The bottom of a frustrated band on an infinite decorated chain of four sites per cell

The operator cᵢ† puts a particle on site i. H is the sum of h over all shifts of the site numbers by multiples of 4. Enclose the lowest one-particle energy E₀ for
  (a) h = (−c₁†c₂ − c₁†c₄ − c₁†c₅ + 2c₂†c₄ + 2c₃†c₄ + c₃†c₅ + c₄†c₇ + h.c.) + c₁†c₁ + c₃†c₃ − c₄†c₄
  (b) h = (c₁†c₂ + c₁†c₄ + 2c₁†c₅ + c₂†c₄ + 2c₃†c₄ + 2c₃†c₅ − 2c₄†c₇ + h.c.) + 2c₁†c₁ + c₂†c₂ + 2c₃†c₃ − c₄†c₄
  (c) h = (−c₁†c₂ − c₁†c₄ − c₁†c₅ − c₂†c₄ + c₃†c₄ − c₃†c₅ + c₄†c₇ + h.c.) − c₂†c₂ − c₃†c₃
  (d) h = (−2c₁†c₂ − 2c₁†c₄ − 2c₁†c₅ + c₂†c₄ − 2c₃†c₄ + c₃†c₅ − 2c₄†c₇ + h.c.) − c₁†c₁

Bounds, including intermediate ones, are rounded outwards (lower ones down, upper ones up). Percentages come from the rounded numbers as printed.

(a) For amplitudes that gain a phase z = exp(ik) per cell, H becomes
  [1 − z − z⁻¹, −1, z⁻¹, −1]
  [−1, 0, 0, 2]
  [z, 0, 1, 2 + z⁻¹]
  [−1, 2, 2 + z, −1]
Making every hopping negative can only lower E₀, as replacing ψ by |ψ| shows. The least ratio Hψ/ψ of any positive ψ is then a lower bound (Barta). With all hoppings negative and z = 1, (5, 5, 5, 8) goes to (−23, −21, −24, −38), so E₀ ≥ −24/5 = −4.8.

With the true signs, and x = cos k in [−1, 1], the leading minors of H + 4.2 are
  −2x + 5.2 ≥ 3.2, least at x = 1
  −8.4x + 20.84 ≥ 12.44, least at x = 1
  −43.68x + 104.168 ≥ 60.488, least at x = 1
  24.8x² − 148.336x + 128.3376 ≥ 4.8016, least at x = 1
The last is never negative and the others are positive, so by Sylvester's criterion E₀ ≥ −4.2. But det(H + 4.1) = 24.4x² − 135.882x + 106.1671 is −5.3149 at x = 1, so a level lies below −4.1.

Hence −4.2 ≤ E₀ ≤ −4.1, a gap of 2.3% of the upper bound's depth below the spectrum's mean (at 1/4). Numerically (uncertified) E₀ ≈ −4.1544, so the upper bound has 54% of the slack.

(b) Now H(z) is
  [2 + 2z + 2z⁻¹, 1, 2z⁻¹, 1]
  [1, 1, 0, 1]
  [2z, 0, 2, 2 − 2z⁻¹]
  [1, 1, 2 − 2z, −1]
With all hoppings negative and z = 1, (8, 3, 7, 9) goes to (−42, −14, −38, −48), so E₀ ≥ −38/7 ≥ −5.43.

With the true signs, the leading minors of H + 5.1 are
  4x + 7.1 ≥ 3.1, least at x = −1
  24.4x + 42.31 ≥ 17.91, least at x = −1
  173.24x + 276.001 ≥ 102.761, least at x = −1
  113.6x² + 865.964x + 758.4041 ≥ 6.0401, least at x = −1
So E₀ ≥ −5.1. But det(H + 5) = 112x² + 820x + 691 is −17 at x = −1, so a level lies below −5.

Hence −5.1 ≤ E₀ ≤ −5, a gap of 1.7% of the upper bound's depth below the spectrum's mean (at 1). Numerically E₀ ≈ −5.0748, so the upper bound has 75% of the slack.

(c) Now H(z) is
  [−z − z⁻¹, −1, −z⁻¹, −1]
  [−1, −1, 0, −1]
  [−z, 0, −1, 1 + z⁻¹]
  [−1, −1, 1 + z, 0]
With all hoppings negative and z = 1, (5, 3, 4, 4) goes to (−21, −12, −17, −16), so E₀ ≥ −17/4 = −4.25.

With the true signs, the leading minors of H + 3.4 are
  −2x + 3.4 ≥ 1.4, least at x = 1
  −4.8x + 7.16 ≥ 2.36, least at x = 1
  −11.52x + 14.784 ≥ 3.264, least at x = 1
  23.2x² − 32.288x + 11.4256 ≥ 0.1916, least at x ≈ 0.696
So E₀ ≥ −3.4. But det(H + 3.3) = 22.4x² − 27.694x + 6.1681 is −2.3843 at x = 0.6, so a level lies below −3.3.

Hence −3.4 ≤ E₀ ≤ −3.3, a gap of 3.6% of the upper bound's depth below the spectrum's mean (at −1/2). Numerically E₀ ≈ −3.3930, so the upper bound has 93% of the slack.

(d) Now H(z) is
  [−1 − 2z − 2z⁻¹, −2, z⁻¹, −2]
  [−2, 0, 0, 1]
  [z, 0, 0, −2 − 2z⁻¹]
  [−2, 1, −2 − 2z, 0]
With all hoppings negative and z = 1, (8, 3, 4, 5) goes to (−60, −21, −28, −35), so E₀ ≥ −15/2 = −7.5.

With the true signs, the leading minors of H + 6.2 are
  −4x + 5.2 ≥ 1.2, least at x = 1
  −24.8x + 28.24 ≥ 3.44, least at x = 1
  −153.76x + 168.888 ≥ 15.128, least at x = 1
  281.6x² − 914.432x + 644.1856 ≥ 11.3536, least at x = 1
So E₀ ≥ −6.2. But det(H + 6.1) = 276.8x² − 864.404x + 583.7231 is −3.8809 at x = 1, so a level lies below −6.1.

Hence −6.2 ≤ E₀ ≤ −6.1, a gap of 1.7% of the upper bound's depth below the spectrum's mean (at −1/4). Numerically E₀ ≈ −6.1269, so the lower bound has 73% of the slack.